Certified bond orders and spin densities of a C₇H₇ radical with one square in the Pariser–Parr–Pople model

The molecule is C₇H₇, with the SMILES [CH2]C(=C)C1=CC=C1. Its seven carbons, numbered in that order, have one π orbital each, and the seven bonds are 1–2–3, 4–5–6–7, 2–4 and 4–7. The Hamiltonian is H = −t Σ hᵢⱼ + U Σ nᵢ↑nᵢ↓ + Σ Vᵢⱼ(nᵢ − 1)(nⱼ − 1), where hᵢⱼ = Σσ (c†ᵢσ cⱼσ + h.c.) hops along a bond. Here t = 2.4 eV and U = 11.26 eV. The geometry is idealized as flat, with bonds of 1.4 Å, regular rings, radial bonds from the rings and 120° angles in the chains; 1–2–4–5 is trans. The last sum has each pair of atoms once. At r Å apart, Vᵢⱼ is Ohno's form U/√(1 + (Ur/14.4)²) rounded to 0.01 eV, which at the shortest distances gives 7.59 eV at 1.40 Å, 6.11 eV at 1.98 Å and 5.25 eV at 2.425 Å.

Consider the lowest state of this finite lattice model with seven π electrons and total spin S = Sᶻ = 1/2, or the equal mixture if there are several. We bound its expectation values of 12 local operators X, such as h₁₂, Sᶻ₁, n₁↑n₁↓ and S₅·S₆. A bond's order is ⟨hᵢⱼ⟩/2.

Bounds are rounded outwards (lower ones down, upper ones up). Ratios and percentages come from the printed numbers.

The Hückel levels are ±5.367, ±3.394 and 0 (three times) eV, so seven free electrons leave an open shell, with three in the three orbitals at 0 eV. A Lanczos vector of spin 1/2 over 1225 determinants shows that the lowest doublet has ⟨H⟩ ≤ −12.8422 eV, against −12.3268 eV for the best determinant found, a correlation energy of 0.5154 eV. So that doublet's ⟨X⟩ lies between the least and greatest values over all moments that obey its ceiling on ⟨H⟩, make ⟨A†B⟩ a positive semidefinite matrix, and have ⟨A†Z⟩ = 0 for Z = Σnᵢ − 7 and the total Sᶻ − 1/2 and S⁺. They are also invariant under particle–hole conjugation and the symmetry (1↔3, 5↔7). A and B run over 1, cᵢσ, nᵢ, nᵢ↑nᵢ↓, cᵢ↑cᵢ↓ and the spins Sᵢ and the families below, together with adjoints, spin-rotated images and i ↔ j.

level | added | moments | ⟨H⟩ ≥ | room under the ceiling | room/correlation energy | seconds for all X
1 | nᵢ↓cᵢ↑ on the 7 atoms | 149 | −15.3518 | 2.5096 | 487% | 1.1
2 | c†c and cc on all 21 pairs (the D, Q and G conditions); Sᶻᵢcⱼ↑ + S⁻ᵢcⱼ↓ on the 7 bonds | 668 | −12.9375 | 0.0953 | 18% | 16
3 | nᵢcⱼ↑ on the 7 bonds; c†ⱼ↓cᵢ↑cᵢ↓ on the 7 bonds; Sᶻᵢcₖ↑ + S⁻ᵢcₖ↓ on the 7 pairs i, k two bonds apart | 1223 | −12.8936 | 0.0514 | 10% | 48
4 | stationarity conditions, ⟨[H, A†B]⟩ = 0, true of any eigenstate, for A and B of the form cᵢ↑ or nᵢ↓cᵢ↑ | 1258 | −12.8929 | 0.0507 | 9.8% | 52

Each end of each interval on ⟨X⟩ has its own verified certificate.

X | level 1 | level 2 | level 3 | level 4 | symmetry-averaged trial state
h₁₂ | [0.27, 1.42] | [1.04, 1.30] | [1.081, 1.266] | [1.131, 1.230] | 1.189
h₂₄ | [−0.44, 1.86] | [0.53, 1.07] | [0.614, 1.005] | [0.704, 0.896] | 0.802
h₄₅ | [−0.01, 1.39] | [0.68, 1.01] | [0.732, 0.968] | [0.802, 0.896] | 0.853
h₅₆ | [0.14, 1.42] | [0.83, 1.15] | [0.882, 1.107] | [0.949, 1.052] | 1.003
h₁₂ − h₂₄ | [−1.48, 1.79] | [−0.01, 0.74] | [0.093, 0.635] | [0.251, 0.518] | 0.387
Sᶻ₁ | [−0.25, 0.36] | [0.133, 0.304] | [0.189, 0.300] | [0.191, 0.294] | 0.269
Sᶻ₂ | [−0.24, 0.39] | [−0.103, −0.010] | [−0.095, −0.029] | [−0.082, −0.041] | −0.067
Sᶻ₅ | [−0.24, 0.35] | [−0.14, 0.08] | [−0.124, 0.004] | [−0.121, −0.001] | −0.090
n₁↑n₁↓ | [0.00, 0.31] | [0.073, 0.130] | [0.0810, 0.1227] | [0.0890, 0.1142] | 0.1019
n₂↑n₂↓ | [0.04, 0.44] | [0.155, 0.242] | [0.169, 0.229] | [0.171, 0.227] | 0.201
S₂·S₄ | [−0.68, 0.68] | [−0.219, −0.029] | [−0.193, −0.059] | [−0.184, −0.063] | −0.118
S₅·S₆ | [−0.72, 0.72] | [−0.375, −0.208] | [−0.363, −0.251] | [−0.357, −0.255] | −0.322

Level 3 proves that bond 1–2 has a higher order than 2–4. Level 4 proves that the spin density on atom 5 is negative. Subtracting level 4's intervals of h₁₂ and h₂₄ would give [0.235, 0.526], 1.09 times as wide as bounding the difference itself. Stationarity narrows the intervals by 6% for Sᶻ₅ up to 60% for h₄₅.

A worse trial state raises the ceiling. At level 3 the interval for h₂₄ then grows like this:

ceiling raised by | room | interval | width/√room
0 | 0.0514 | [0.614, 1.005] | 1.7
0.05 | 0.1014 | [0.535, 1.083] | 1.7
0.2 | 0.2514 | [0.379, 1.234] | 1.7
0.8 | 0.8514 | [0.031, 1.549] | 1.6

From the first row to the third, the width goes as the room to the power 0.49, near the ½ expected if the least energy at fixed ⟨X⟩ is quadratic in ⟨X⟩.